Intermediate Hamiltonians for a Woods–Saxon well

In the continuum in three dimensions, H = −21∇² + V(r), in MeV and fm, with V(r) = −50/(1 + e^((r − 4)/0.5)). Bound the lowest level E with ℓ = 0 and with ℓ = 1, by splitting off a solvable Coulomb Hamiltonian H₀ and projecting the rest on N functions. Errors, in brackets, are relative to the binding energy.

Bounds are rounded outwards (lower ones down, upper ones up), and the Sturmians' κ and Z in the safe direction. Errors come from the printed numbers.

Write H = H₀ + W with W > 0. By Cauchy–Schwarz, W ≥ Σ|i⟩(B⁻¹)ᵢⱼ⟨j| for any N functions, where Bᵢⱼ = ⟨i|1/W|j⟩. Bazley takes H₀'s lowest eigenstates, so the levels are bounded below by those of an N×N matrix, but capped at the first level of H₀ that is left out. Ritz's upper bound uses ⟨i|W|j⟩ in place of B⁻¹. Integrals and eigenvalues are enclosed in interval arithmetic, and errors are measured from the middle of a validated node count's interval. The tables give that matrix's lowest eigenvalue, the cap, and the resulting bounds.

For ℓ = 0, −37.59363 < E < −37.59362, and the next level is between −11.59 and −11.58. The base potential −141/r leaves W = 141/r − 50/(1 + e^(2r − 8)). H₀'s levels begin −6627/28, −6627/112 and −2209/84, and its first two reduced radial functions are r e^(−47r/14) and (1 − 47r/28)r e^(−47r/28). In the first, ⟨1/W⟩ ≈ 0.00410610, whose inverse 243.540 replaces ⟨W⟩ ≈ 423.406. For N = 2, with normalized functions, B ≈ [[0.00410610, −0.00276825], [−0.00276825, 0.0629555]] and B⁻¹ ≈ [[250.980, 11.0360], [11.0360, 16.3695]].
N | matrix's lowest | cap | lower | Ritz | lower, next level
1 | 6.86 | −6627/112 | −59.2 (57%) | 187 (597%) | −59.2 (411%)
2 | −44.86 | −2209/84 | −44.9 (19%) | −33.7 (10%) | −26.3 (127%)
3 | −42.09 | −6627/448 | −42.1 (12%) | −35.7 (5.0%) | −15.2 (31%)
4 | −41.18 | −6627/700 | −41.2 (9.6%) | −36.3 (3.4%) | −15.2 (31%)
6 | −40.53 | −6627/1372 | −40.6 (8.0%) | −36.68 (2.4%) | −15.1 (30%)
The cap sets the lower bound on E at N = 1.

The deeper base −390/r, tuned for N = 6, has the levels −12675/7, −12675/28 and −4225/21. In its lowest state, ⟨1/W⟩ ≈ 0.000426043, whose inverse 2347.18 replaces ⟨W⟩ ≈ 3571.45. For N = 2, with normalized functions, B ≈ [[0.000426043, −0.000166470], [−0.000166470, 0.00183625]] and B⁻¹ ≈ [[2433.38, 220.604], [220.604, 564.588]].
N | matrix's lowest | cap | lower | Ritz | lower, next level
1 | 536.5 | −12675/28 | −453 (1100%) | 1761 (4780%) | −453 (3810%)
2 | 29.82 | −4225/21 | −202 (437%) | 64 (270%) | −202 (1640%)
3 | −28.05 | −12675/112 | −113.2 (201%) | −21.8 (42%) | −114 (884%)
4 | −37.6062 | −507/7 | −72.5 (93%) | −37.05 (1.4%) | −72.5 (526%)
6 | −37.712 | −12675/343 | −37.72 (0.34%) | −37.44 (0.41%) | −37.0 (219%)
The cap sets the lower bound on E at N = 1, 2, 3 and 4.

Bound Coulomb states are not complete, but the Sturmians Sₙ, which are r e^(−κr) times Laguerre polynomials orthonormal in the weight 1/r, are. With a base −Z/r, they make H₀ + 21κ² diagonal, with entries 42κ(n + 1) − Z for n = 0, 1, …. Projecting W on Sₙ/r then proves E ≥ −21κ² if that diagonal plus B⁻¹ is positive, and no omitted entry is negative. Any Z ≥ 134 keeps W positive, and Z is taken about as large as the omitted entries allow. The Ritz column uses its own κ, at which −21κ² is its result. For N = 1, κ = 1.68 and Z = 141 give the entries −70.44 and 0.12, and B⁻¹ ≈ 104.619 lifts the first to 34. For N = 2, κ = 1.35 and Z = 169 give the entries −112.3, −55.6 and 1.1. Then B ≈ [[0.007979983, −0.002267359], [−0.002267359, 0.01234912]], and the sum [[19.9107, 24.2745], [24.2745, 29.8344]] has determinant 4.8.
N | κ | Z | lower | Sturmian Ritz | time
1 | 1.68 | 141 | −59.3 (58%) | −24.0 (36%) | 0.2 s
2 | 1.35 | 169 | −38.28 (1.8%) | −35.4 (5.8%) | 0.5 s
3 | 1.3411 | 225 | −37.77 (0.47%) | −37.08 (1.4%) | 0.9 s
4 | 1.33879 | 281 | −37.640 (0.12%) | −37.32 (0.73%) | 1.2 s
6 | 1.33813 | 393 | −37.6025 (0.024%) | −37.558 (0.095%) | 1.6 s
From below, four Sturmians beat the best result with six bound states.

For ℓ = 1, −26.5033 < E < −26.5032, and the next level is between −0.5338 and −0.5337. With the base −141/r, H₀'s levels begin −6627/112, −2209/84 and −6627/448, and its first two reduced radial functions are r²e^(−47r/28) and (1 − 47r/84)r²e^(−47r/42). In the first, ⟨1/W⟩ ≈ 0.0409485, whose inverse 24.4209 replaces ⟨W⟩ ≈ 69.2822. For N = 2, with normalized functions, B ≈ [[0.0409485, −0.0440972], [−0.0440972, 0.136847]] and B⁻¹ ≈ [[37.3989, 12.0513], [12.0513, 11.1908]].
N | matrix's lowest | cap | lower | Ritz | lower, next level
1 | −34.75 | −2209/84 | −34.8 (31%) | 10.2 (138%) | −26.3 (4830%)
2 | −30.94 | −6627/448 | −31.0 (17%) | −23.1 (13%) | −14.8 (2670%)
3 | −29.56 | −6627/700 | −29.6 (12%) | −24.9 (6.0%) | −9.47 (1670%)
4 | −28.96 | −2209/336 | −29.0 (9.4%) | −25.4 (4.2%) | −6.58 (1130%)
6 | −28.48 | −6627/1792 | −28.5 (7.5%) | −25.78 (2.7%) | −6.14 (1050%)

The deeper base −370/r, tuned for N = 6, has the levels −34225/84, −34225/189 and −34225/336. In its lowest state, ⟨1/W⟩ ≈ 0.001692084, whose inverse 590.987 replaces ⟨W⟩ ≈ 764.942. For N = 2, with normalized functions, B ≈ [[0.001692084, −0.0006902814], [−0.0006902814, 0.004923686]] and B⁻¹ ≈ [[626.838, 87.8802], [87.8802, 215.420]].
N | matrix's lowest | cap | lower | Ritz | lower, next level
1 | 183.5 | −34225/189 | −182 (587%) | 358 (1450%) | −182 (34000%)
2 | −0.75 | −34225/336 | −101.9 (284%) | 14.7 (155%) | −102 (19000%)
3 | −25.969 | −1369/21 | −65.2 (146%) | −24.5 (7.6%) | −65.2 (12100%)
4 | −26.4917 | −34225/756 | −45.3 (71%) | −25.99 (1.9%) | −45.3 (8390%)
6 | −26.5389 | −25.4650 | −26.539 (0.13%) | −26.34 (0.62%) | −25.5 (4680%)
The cap sets the lower bound on E at N = 1, 2, 3 and 4.

With Sturmians, the entries are 42κ(n + 2) − Z. For N = 1, κ = 1.171 and Z = 147 give the entries −48.636 and 0.546, and B⁻¹ ≈ 48.6477 lifts the first to 0.012. For N = 2, κ = 1.138 and Z = 191 give the entries −95.408, −47.612 and 0.184. Then B ≈ [[0.009865283, −0.002533928], [−0.002533928, 0.01032234]], and the sum [[12.7790, 26.5577], [26.5577, 55.7847]] has determinant 7.6.
N | κ | Z | lower | Sturmian Ritz | time
1 | 1.171 | 147 | −28.8 (8.7%) | −21.4 (19%) | 0.2 s
2 | 1.138 | 191 | −27.20 (2.6%) | −24.5 (7.6%) | 0.5 s
3 | 1.1281 | 236 | −26.73 (0.86%) | −25.78 (2.7%) | 0.7 s
4 | 1.1251 | 283 | −26.583 (0.30%) | −26.05 (1.7%) | 1 s
6 | 1.12381 | 377 | −26.522 (0.071%) | −26.39 (0.43%) | 1.5 s
From below, six Sturmians beat the best result with six bound states.